Moment hierarchy for the spin-1/2 Heisenberg model on a four-coordinated tetragonal net, J = (1, 0.6)

Spins 1/2 sit on an infinite four-coordinated tetragonal net. Its 3D cell has four sites (A1 to A4), and A4(0,0,−1) is A4 shifted by (0,0,−1) cells. Each cell's eight bonds form two symmetry classes:
class 1, J₁ = 1: A1–A2, A1–A4(0,0,−1), A2–A3, A3–A4 (making chains)
class 2, J₂ = 0.6: A1–A3(−1,0,1), A1–A3(−1,0,−1), A2–A4(0,1,1), A2–A4(0,1,−1) (making chains)
H = Σ J Sᵢ·Sⱼ counts each bond once, with ħ = 1. Bound the ground-state energy per site, e.

Bounds and proved ranges are rounded outwards (lower ends down, upper ends up), and a tiny safety margin can shift even round values. Gaps and percentages come from the printed numbers.

Let c₁, c₂ be the means of ⟨S·S⟩ over each class. Then e = c₁ + 0.6 c₂. Squares give a first bound. Their four-spin terms cancel by S×S = iS, and an unbonded pair is given its extreme S·S.
Let S be A1's spin, and L₁ the sum over A2, A4(0,0,−1) and L₂ the sum over A3(−1,0,1), A3(−1,0,−1). For U = −2.4 S − 0.5 L₁ − 0.3 L₂ + iS×(L₁ + 0.5 L₂) and V = 1.2 + S·(L₁ + 0.5 L₂),
  0 ≤ U†·U + V² = 5.76 + 7.6 S·L₁ + 4.49 S·L₂ + L₁² + 1.05 L₁·L₂ + 0.2775 L₂².
On average S·L₁ = 2c₁, S·L₂ = 2c₂, L₁² ≤ 2, L₁·L₂ ≤ 1 and L₂² ≤ 2, so 15.2 c₁ + 8.98 c₂ ≥ −9.365.
Multiplying by 5/76 gives e ≥ −0.61612 + R, with the remainder R = 0.00922 c₂ (rounded away from zero). Since c₂ ≥ −3/4, R ≥ −0.00692. So e ≥ −0.6231.

Any state bounds e from above. These repeat a unit along the given cell vectors, perhaps with commuting or disjoint gates on top, so that interval arithmetic can evaluate them on the infinite lattice.
optimized unit | repeated by | e ≤
eight unentangled spins | (1,1,0) (1,−1,−1) (0,0,1) | −0.4 + 10⁻⁶
eight spins with 16 commuting gates exp(−iθSᶻSᶻ), one a bond, in local axes | (1,1,0) (1,−1,−1) (0,0,1) | −0.5224
one 16-site cluster | (1,1,0) (1,−1,0) (0,0,2) | −0.4970
one 16-site cluster joined by four 4-site gates | (1,1,0) (1,−1,0) (0,0,2) | −0.5229

The matrix ⟨P†Q⟩ over any list of operators is positive semidefinite in every state. A ground state averaged over symmetries keeps its energy, so entries can be equated under translations and 8 point operations, and many vanish or coincide by spin symmetries and time reversal. Optimizing over the remaining entries, or moments, is a semidefinite program, whose dual certificate is verified in interval arithmetic. The list is centred on A1, with 1 included, and reach is the sum of an operator's sites' distances from the centre, in bonds. For example, with A1, A2, A3(−1,0,1) as sites 0 to 2, the matrix's real part, summed over components, includes
P \ Q | S₀ | S₁ | S₂ | iS₀×S₁ | iS₀×S₂
S₀ | 3/4 | c₁ | c₂ | −c₁ | −c₂
S₁ | c₁ | 3/4 | ⟨S₁·S₂⟩ | c₁ | 0
S₂ | c₂ | ⟨S₁·S₂⟩ | 3/4 | 0 | c₂
iS₀×S₁ | −c₁ | c₁ | 0 | 3/8 − (1/2)c₁ | (1/2)⟨S₁·S₂⟩
iS₀×S₂ | −c₂ | 0 | c₂ | (1/2)⟨S₁·S₂⟩ | 3/8 − (1/2)c₂

rung | operators added (how many) | moments | e ≥ | relative gap to −0.5229 | uncertified c₁, c₂ | seconds
1 | Sᵢ to reach 1 (5) | 6 | −1.2001 | 130% | −0.750, −0.750 | <0.1
2 | Sᵢ to reach 3 (47) | 132 | −1.2001 | 130% | −0.750, −0.750 | <0.1
3 | Sᵢ·Sⱼ on bonds to reach 3 (16) | 174 | −0.8004 | 53% | −0.507, −0.488 | <0.1
4 | Sᵢ×Sⱼ on bonds to reach 3 (16) | 258 | −0.5791 | 11% | −0.413, −0.277 | <0.1
5 | rank-2 SᵢSⱼ on bonds to reach 3 (16) | 258 | −0.5791 | 11% | −0.413, −0.277 | <0.1
6 | products of spins two steps apart to reach 2 (54) | 528 | −0.5682 | 8.7% | −0.409, −0.265 | 0.2
7 | three-spin products to reach 3 (72) | 1002 | −0.5642 | 7.9% | −0.403, −0.268 | 0.8
8 | Sᵢ to reach 4 (117); Sᵢ·Sⱼ on bonds to reach 7 (136); Sᵢ×Sⱼ on bonds to reach 5 (52); rank-2 SᵢSⱼ on bonds to reach 5 (52) | 4273 | −0.5578 | 6.7% | −0.400, −0.264 | 22
Rank 2 is the symmetric traceless part of the tensor product, and pairs two steps apart get all three products. Three-spin products live on connected triples, as Sᵢ(Sⱼ·Sₖ) and Sᵢ·(Sⱼ×Sₖ). The levels of a two-arm star require 2c₁ ≥ −1, but rungs 1, 2 and 3 have −1.500, −1.500 and −1.014. Rung 4 has −0.826.

Starting from rung 7's −0.5642, each group of operators is either dropped or extended by one shell, and the extensions' gains were used to choose rung 8:
operators | e ≥ if dropped | next reach (how many) | moments | e ≥ if extended
Sᵢ | −0.5708 | 4 (117) | 2178 | −0.5620
Sᵢ·Sⱼ on bonds | −0.5642 | 5 (52) | 1401 | −0.5642
Sᵢ×Sⱼ on bonds | −0.5718 | 5 (52) | 1800 | −0.5605
rank-2 SᵢSⱼ on bonds | −0.5642 | 5 (52) | 2199 | −0.5642
products of spins two steps apart | −0.5664 | not run | – | –
three-spin products | −0.5682 | 5 (120) | 2667 | −0.5638
Dropping Sᵢ×Sⱼ on bonds costs most, 0.0076 or 18% of that rung's gap. Of the extensions that were run, that of Sᵢ×Sⱼ on bonds gains most, 0.0037 or 9.0% of that rung's gap. Adding Sᵢ·Sⱼ on bonds gained 0.3997 at first, but none of that is lost by dropping them now.

Rung 8 raises the −0.6231 worked out above to −0.5578, with a separate certificate that isn't printed. So −0.5578 ≤ e ≤ −0.5229, which is 0.1229 to 0.1578 below the unentangled state's −0.4. Quantum Monte Carlo on 768 sites at temperature 1/40 gives an uncertified −0.5361 ± 0.0001, 62% of the way from the lower bound to the upper. Minimizing and maximizing a mean under rung 7 and e ≤ −0.5229 bounds it too.
symmetry-averaged mean | rung 8, uncertified | best trial state | proved range
c₁ | −0.400 | −0.389 | −0.457 to −0.288
c₂ | −0.264 | −0.223 | −0.390 to −0.110
S·S on A1–A3 (2 steps) | 0.199 | not run | ≥ 0.049
S·S on A1–A1(0,0,2) (2 steps) | 0.166 | not run | −0.119 to 0.247
S·S on A1–A4 (3 steps) | −0.184 | not run | −0.354 to 0.138
S·S on A1–A4(0,0,1) (3 steps) | −0.172 | not run | −0.380 to 0.165
S·S on A1–A1(0,0,1) (4 steps) | 0.172 | not run | not run

At other values of the spin S, rung 7 and a state with commuting gates, its repeating unit and angles chosen afresh for each row, give these bounds, beside the rung's uncertified means, all divided by S²:
S | e/S² ≥ | e/S² ≤ | relative gap | c₁ | c₂ | S·S on A1–A3
1 | −1.9061 | −1.8280 | 4.3% | −1.27 | −1.06 | 0.91
3/2 | −1.7985 | −1.7485 | 2.9% | −1.17 | −1.05 | 0.94
2 | −1.7469 | −1.7101 | 2.2% | −1.13 | −1.04 | 0.95
5/2 | −1.7166 | −1.6874 | 1.7% | −1.10 | −1.03 | 0.96
3 | −1.6967 | −1.6725 | 1.4% | −1.08 | −1.02 | 0.97